The ground-state spin of Fe₈ as a sulfide-bridged trigonal prism with both ends capped

All 8 sites are Fe³⁺ (s = 5/2). H = Σ J Sᵢ·Sⱼ over 15 bonds (model values, cm⁻¹):
J = 400 on 2–3, 2–4, 3–4, 5–6, 5–7, 6–7
J = 250 on 1–2, 1–3, 1–4, 5–8, 6–8, 7–8
J = 200 on 2–5, 3–6, 4–7
Without diagonalizing, which total spin from 0 to 20 has the least energy E(S)? M is the total Sᶻ.

Bounds are rounded outwards (lower ones down, upper ones up) unless marked “about”. Differences and the percentage come from the printed bounds.

Lieb–Mattis fails on the loop 1–2–3–1, with its 3 antiferromagnetic bonds. A best collinear state turns 3, 4, 5, 8 down and frustrates 1–2, 3–4, 5–8, 6–7, for an energy −28125 + 2×8125 = −11875 and |M| = 0.

S(A) sums the spins on the sites A, and a ⊗ b → c gives the sizes of two spins and of their sum. In a coupled state Sᵢ acts as gᵢS(A) (projection theorem), with g = 1 at first. Joining A to B adds the energy K times the product S(A)·S(B), where K = Σ J gᵢgⱼ over the bonds between them:
  Align S(1,6) to 5: g = 1/2.
  Align S(2,7) to 5: g = 1/2.
  Align S(3,8) to 5: g = 1/2.
  Align S(4,5) to 5: g = 1/2.
  S(2,7) with S(4,5), 5 ⊗ 5 → 0: product (0 − 30 − 30)/2 = −30, K = 2×400×(1/2)×(1/2) + 2×200×(1/2)×(1/2) = 300, energy −9000.
  S(1,6) with S(3,8), 5 ⊗ 5 → 0: product (0 − 30 − 30)/2 = −30, K = 2×250×(1/2)×(1/2) + 200×(1/2)×(1/2) = 175, energy −5250.
So min E ≤ −9000 − 5250 = −14250, with S = 0. A matrix-product state certifies E(0) ≤ −15031. Any sector with a lower bound above that is out.

Split H − 950M into solvable pieces, whose minima add up to a lower bound. M′ is a piece's own M:
  200 S₂·S₅ − 200M′ is least at 5/2 ⊗ 5/2 → 0: 200×(−8.75) − 200×0 = −1750; likewise S₃·S₆ and S₄·S₇
  75 S(2,3,4)² is least at spin 1/2: 75×0.75 = 56.25; likewise S(5,6,7)²
  125 S(1,2,3,4)² − 750M′ is least at spin 2: 125×6 − 750×2 = −750; likewise S(5,6,7,8)²
Bonds in several pieces get their full J: 250 + 150 = 400 on 2–3 (and bonds equivalent by symmetry). The pieces' fields total 750 on 1, 8; 750 + 200 = 950 on 2…7. The field missing on single spins costs at most 2×200×(5/2) = 1000. Subtract the squares' s(s+1) terms, 12687.5. The sum is −3×1750 + 2×56.25 − 2×750 − 1000 − 12687.5 = −20325, so at M = S, E(S) ≥ −20325 + 950S. That reaches −15031 at S ≈ 5.57, and excludes S ≥ 6.

A moment bound minimizes ⟨H⟩ requiring only ⟨O†O⟩ ≥ 0 for spin polynomials O of a given degree (at degree 3, scalars and vectors on connected sites), and that S² acts as S(S+1) in the moments used. Optimality adds two facts about a sector's lowest state: ⟨[H, Sᵢ·Sⱼ×Sₖ]⟩ = 0, and ⟨[O, [H, O]]⟩ ≥ 0 for O = Σ c Sᵢ·Sⱼ. Certified bounds on E(S) (costs are for S = 0), with a dash where one wasn't run:
S | multiplets | degree 1 (6 moments, <0.1 s) ≥ | degree 2 (59, <0.1 s) ≥ | + optimality (59, 0.1 s) ≥ | + degree 3 (305, 1 s) ≥ | trial ≤
0 | 2666 | −17118 | −15313 | −15240 | −15067 | −15031
1 | 7700 | −17063 | −15258 | −15189 | −15015 | −14950
2 | 11,900 | −16953 | −15145 | −15065 | −14887 | –
3 | 14,875 | −16788 | −14958 | – | – | –
4 | 16,429 | −16540 | −14653 | – | – | –
5 | 16,576 | −16049 | −14114 | – | – | –
The spins not listed are already excluded.

Degree 1 removes none; degree 2 removes S = 3, 4 and 5; optimality removes none; degree 3 removes S = 1 and 2. E(0) is enclosed to 36 cm⁻¹ (0.24% of 15031). So the ground state has S = 0, as the collinear state suggests. The lowest level of another spin lies between −15015 + 15031 = 16 and −14950 + 15067 = 117 cm⁻¹ higher. In H − hM, no higher spin crosses before h = 16 cm⁻¹, about 17 T at g = 2 (0.9337 cm⁻¹ per tesla).

Uncertified, symmetrized ⟨Sᵢ·Sⱼ⟩ at S = 0 in the last relaxation (trial state in brackets), for one bond of each symmetry class: −1.93 (−1.93) on 1–2, −3.31 (−3.30) on 2–3, −7.03 (−7.06) on 2–5.